Two bosons and an impurity in a one-dimensional trap

Two identical bosons A of mass 3 and an atom B of mass 1 move on a continuous line, each in a harmonic trap with ħ = ω = 1. Pairs repel by gδ(x − x′), with g(AA) = 0.5 and g(AB) = 5. E is the second level of odd parity of the internal motion, without the centre of mass's ½.

Bounds are rounded outwards (lower ones down, upper ones up). Gaps come from the printed numbers.

In mass-scaled coordinates this is a plane oscillator, where a pair of reduced mass μ makes a δ line of strength γ = g√μ: 0.5√(3/2) = 0.61237 for AA and 5√(3/4) = 4.3301 for AB. Each ordering fills a wedge of angle φ, with cos²φ = (3/2) × (3/4)/3² = 1/8 (69.295°) for AAB and cos²φ = (3/4) × (3/4)/1² = 9/16 (41.410°) for ABA. Free levels are 2, 4, 4, 6, 6, 6, 8, 8, …, and hard cores on all three pairs give 3 + 180°/69.295° in AAB, so 4 ≤ E ≤ 5.598.

In the free states with (3, 0) and (1, 2) quanta along and across AA, √π V = 0.61237 × [[1, 0], [0, 1/2]] + 2 × 4.3301 × [[0.1455, −0.1302], [−0.1302, 0.4521]] ≈ [[1.872, −1.128], [−1.128, 4.221]], with eigenvalues 1.418 and 4.675, so first order estimates 4 + 1.418/√π = 4.800.

Weinstein weakens each line by letting it act on only n Hermite modes. With G their free resolvent, each negative eigenvalue of 1/γ + G(ε) is a level lifted above ε. Take ε = 4.07 and the mode x exp(−x²/2), which leaves 2.57 for the motion across. On one line G = Γ(−1.035)/2Γ(−0.535) = −3.9605. Between lines whose directions differ by θ, √π G = Σⱼ C(2j, j) 4⁻ʲ cos²ʲ⁻¹θ (cos²θ − 2j sin²θ)/(2j + 2 − ε):
AA and AB, θ = 69.295°: √(1/8) × [−1/2.07 + (13/16)/0.07 − (81/512)/1.93 − (205/8192)/3.93 − 0.00367/5.93 + …], so the whole series gives G = 2.2012
AB and the other AB, θ = 180° − 41.410°: −√(9/16) × [−1/2.07 + (5/32)/0.07 − (513/2048)/1.93 − 0.204/3.93 − 0.143/5.93 + …], so G = −0.6427.
On AA and the normalized sum of the AB modes (whose coupling to AA gains √2), 1/γ + G = [[1.6330 − 3.9605, 3.1130], [3.1130, 0.2309 − 3.9605 − 0.6427]], with eigenvalues −6.63 and −0.073. Of three free levels under 4.07, one can stay, so E ≥ 4.07. At 4.12, [[−0.638, 1.751], [1.751, −2.292]] lifts one of three, too few.

Rayleigh–Ritz with polynomials in each wedge's polar coordinates gives upper bounds. Gaps are relative to the shift from 4, about 0.463.
n | trial functions | lower | upper | gap | time
1 | hard cores | 4.07 | 5.60 | 330% | 80 ms
2 | 12 | 4.45 | 4.94 | 106% | 90 ms
4 | 40 | 4.46261 | 4.46334 | 0.16% | 0.11 s
8 | 84 | 4.46315 | 4.46328 | 0.028% | 0.15 s
16 | 180 | 4.463250 | 4.463275 | 0.0054% | 0.29 s
32 | 288 | 4.4632696 | 4.4632747 | 0.0011% | 0.67 s
So 4.4632696 ≤ E ≤ 4.4632747. Eight modes give 4.179 without AA (whose trial ⟨V⟩ is 0.225) and 4.163 without AB (whose trial ⟨V⟩ is 0.077).

The same methods enclose the other low levels of this symmetry.
level | free | bounds (lower at n = 8) | all cores hard
lowest | 2 | [2.518911, 2.518953] | 1 + 180°/69.295° ≈ 3.598 in AAB
third | 4 | [4.936567, 4.936569] | 1 + 360°/69.295° ≈ 6.195 in AAB
fourth | 6 | [6.42552, 6.42577] | 5 + 180°/69.295° ≈ 7.598 in AAB
fifth | 6 | [6.899088, 6.899096] | 3 + 360°/69.295° ≈ 8.195 in AAB
sixth | 6 | [7.353264, 7.353268] | 1 + 540°/69.295° ≈ 8.793 in AAB

Scaling all couplings:
g(AA), g(AB) | lower at n = 16 | upper
0.05, 0.5 | 4.0731873 | 4.0731875
0.25, 2.5 | 4.2845810 | 4.2845881
1, 10 | 4.701635 | 4.701686
5, 50 | 5.291630 | 5.291683